Weighted cluster bounds for the extended Hubbard model on the simple cubic lattice at n = 2/3

Spin-½ electrons move on an infinite three-dimensional lattice. The bond vectors, in the lattice basis, are (1,0,0), (0,1,0), (0,0,1). Each site has six bonds.

  H = Σ_bonds [−t T_ij + V n_i n_j] + Σ_sites U d_i,

with T_ij = Σ_σ (c†_iσ c_jσ + h.c.), n_i = n_i↑ + n_i↓ and d_i = n_i↑ n_i↓. Here t = 1, V = 1.5 and U = 6. There are n = 2/3 electrons per site, and e is the ground-state energy per site. How well do clusters of 2 to 8 sites bound e from below?

Bounds are rounded outwards (lower ones down, upper ones up), and levels are rounded down unless marked “about”. Unless stated otherwise, gaps and percentages come from the printed numbers.

Single bonds. Sharing each site's terms equally among its bonds writes H as a sum of two-site operators h.
  3 per cell: h = −T_12 + 1.5 n_1 n_2 + (d_1 + d_2). Its covalent and even ionic singlets form [[1.5, −2], [−2, 1]]. With N = 0 to 4 electrons the lowest levels are 0, −1, 1.25 − 0.25√65 ≥ −0.7656, 3 and 8.
A bond holds N = 4/3 on average, and the cheapest mixture has N = 1 and 2, with weights 2/3 and 1/3, so e ≥ 3 × [2/3 × (−1) + 1/3 × (−0.7656)] = −2.7656.

Upper bounds come from trial states. Uncorrelated sites, filled at random so as to minimize just the on-site terms, have energy 2. A Hartree–Fock state in a doubled cell (local spins up to 0.35, a net spin of 0.17 per site, densities that differ by up to 1.01 on equivalent sites) gives e ≤ 0.3195. Separate rods holding 2/3 of the bonds, in matrix-product states of bond dimension 50, give e ≤ 0.7985. A gap is the distance from a lower bound to 0.3195, relative to the energy 2 − 0.3195 = 1.6805 gained over the uncorrelated sites.

Anderson's clusters. Averaging a ground state over the lattice's symmetries keeps its energy and gives equivalent terms equal means. So if a cluster operator h has the same total coefficient, for each type of term, as one cell of H − μ Σ n_i, then e − (2/3)μ = ⟨h⟩, which is at least the lowest level λ of h over all sectors of particle number and Sᶻ. Each bound has its own best μ, and a cluster's means refer to a mixture of the lowest states of h with the right density. The table gives the lower bound on e when each total is shared equally, and when the shares are optimized. Sites are named by position, so 100 is the site at (1,0,0).
row | sites | shape | bonds | largest sector | equal weights | optimized | gap | seconds
(a) | 000 001 010 | path | 2 | 9 | −2.5211 | −2.3424 | 158% | <0.1
(b) | 000 001 010 011 | 4-ring | 4 | 36 | −1.2174 | −1.2174 | 91% | <0.1
(c) | 000 001 010 100 | star | 3 | 36 | −1.5887 | −1.4723 | 107% | <0.1
(d) | 000 001 010 011 100 | 4-ring, one dangling site | 5 | 100 | −1.3741 | −1.0591 | 82% | 0.2
(e) | 001 010 011 012 021 | star | 4 | 100 | −1.2656 | −1.0076 | 79% | <0.1
(f) | 000 001 010 011 100 101 | two 4-rings | 7 | 400 | −1.1838 | −0.8515 | 70% | 0.3
(g) | 001 010 011 012 021 111 | star | 5 | 400 | −1.0661 | −0.7155 | 62% | 0.2
(h) | 000 001 010 011 100 101 110 | three 4-rings | 9 | 1225 | −0.7926 | −0.6714 | 59% | 0.7
(i) | 011 101 110 111 112 121 211 | star | 6 | 1225 | −0.9474 | −0.5122 | 49% | 0.9
(j) | 000 001 010 011 100 101 110 111 | six 4-rings | 12 | 4900 | −0.4550 | −0.4550 | 46% | 2
(k) | 011 012 101 110 111 112 121 211 | 4-ring, four dangling sites | 8 | 4900 | −1.1247 | −0.4453 | 46% | 4
With equal weights (d), (e) and (k) each lose to some smaller cluster. At equal size, optimized (e) beats (d), (g) beats (f), (i) beats (h) and (k) beats (j) despite having fewer bonds.

Number the sites as listed, from 1. Row (a) has bonds 12 13. Its optimized weights, at μ = 0.01, round to
  h = −3(T_12 + T_13)/2 + 5.49 d_1 + 0.51(d_2 + d_3)/2 + 4.5(n_1 n_2 + n_1 n_3)/2 − 0.66 n_1 + 0.65(n_2 + n_3)/2.
With 0, 1, 2, … electrons the lowest levels are about 0.00, −2.345, −2.349, −0.80, 0.38, 9.66, 23.98. The proved minimum gives e ≥ −2.3490 + 0.01 × 2/3 ≥ −2.3424.

Row (f) has bonds 12 13 15 24 26 34 56. Its optimized weights, at μ = 5.04, round to
  h = −0.61 T_12 − 1.88(T_13 + T_15 + T_24 + T_26)/4 − 0.51(T_34 + T_56)/2 + 5.46(d_1 + d_2)/2 + 0.54(d_3 + d_4 + d_5 + d_6)/4 + 1.63 n_1 n_2 + 2.81(n_1 n_3 + n_1 n_5 + n_2 n_4 + n_2 n_6)/4 + 0.06(n_3 n_4 + n_5 n_6)/2 − 4.18(n_1 + n_2)/2 − 0.86(n_3 + n_4 + n_5 + n_6)/4.
The levels are about 0.00, −2.88, −4.191, −4.208, −4.212, −4.197, −4.08, −3.42, −2.80, −1.44, 1.12, 6.52, 13.92. The proved minimum gives e ≥ −4.2124 + 5.04 × 2/3 = −0.8524. A separate certificate, not shown, has less rounded coefficients, and its own minimum over all particle numbers gives −0.8515.

Row (g) has bonds 13 23 34 35 36. Its optimized weights, at μ = 5.4, round to
  h = −3(T_13 + T_23 + T_34 + T_35 + T_36)/5 + 2.32(d_1 + d_2 + d_4 + d_5 + d_6)/5 + 3.68 d_3 + 4.5(n_1 n_3 + n_2 n_3 + n_3 n_4 + n_3 n_5 + n_3 n_6)/5 − 3.03(n_1 + n_2 + n_4 + n_5 + n_6)/5 − 2.37 n_3.
The levels are about 0.00, −3.09, −4.313, −4.09, −4.05, −4.18, −4.318, −4.25, −4.24, −4.26, −4.321, 2.69, 13.20. The proved minimum gives e ≥ −4.3206 + 5.4 × 2/3 = −0.7206. A separate certificate with less rounded coefficients gives −0.7155.

Row (k) has bonds 12 15 26 35 45 56 57 58. In its certificate, at μ = 5.42, h is the sum over rows of the coefficient times the average of the operators.
operators | equal share | mean at equal shares (uncertified) | optimized coefficient, rounded
T_ij, total −3:
  T_12, T_26 | 1/4 | 1.28 | −0.27
  T_15, T_56 | 1/4 | 0.36 | −0.98
  T_35, T_45, T_57, T_58 | 1/2 | 0.53 | −1.75
d_i, total 6:
  d_1, d_6 | 1/4 | 0.04 | 1.21
  d_2 | 1/8 | 0.16 | −0.01
  d_3, d_4, d_7, d_8 | 1/2 | 0.01 | 1.19
  d_5 | 1/8 | 0.03 | 3.61
n_i n_j, total 4.5:
  n_1 n_2, n_2 n_6 | 1/4 | 0.22 | 0.19
  n_1 n_5, n_5 n_6 | 1/4 | 0.12 | 2.25
  n_3 n_5, n_4 n_5, n_5 n_7, n_5 n_8 | 1/2 | 0.13 | 2.06
n_i, total −5.42:
  n_1, n_6 | 1/4 | 0.59 | −1.42
  n_2 | 1/8 | 0.78 | 0.04
  n_3, n_4, n_7, n_8 | 1/2 | 0.78 | −1.52
  n_5 | 1/8 | 0.28 | −2.52
The levels are about 0.00, −3.02, −4.056, −4.058, −4.057, −3.96, −4.00, −4.058, −4.060, −4.042, −4.045, −4.064, −4.064, −3.59, −3.10, 3.30, 13.16. The proved minimum gives e ≥ −4.0644 + 5.42 × 2/3 ≥ −0.4511. A separate certificate with less rounded coefficients gives −0.4453. Equal weights let ⟨T_12⟩ exceed ⟨T_15⟩ by 0.92, and the optimum brings both to about 0.66.

Reweighting (k) gains 0.6794, or 47% of its gap at equal weights. By the unrounded bounds of separate runs, reweighting only n_i gives 42% of that gain, only T_ij gives 37%, only d_i gives 8% and only n_i n_j gives 4%. Reweighting all but n_i gives 49%, all but T_ij gives 82%, all but d_i gives 71% and all but n_i n_j gives 94%.

The gap 0.7648 of (k) splits among the terms of H by the difference of their uncertified means:
term | coefficient per site | mean in the bound | in the best trial state | part of the gap
T_ij | −3 | 0.6646 | 0.3830 | 0.845
d_i | 6 | 0.1129 | 0.1146 | 0.010
n_i n_j | 4.5 | 0.1936 | 0.1735 | −0.090

Result: −0.4453 ≤ e ≤ 0.3195, a gap of 46%. The lower bound comes from the separate certificate for row (k).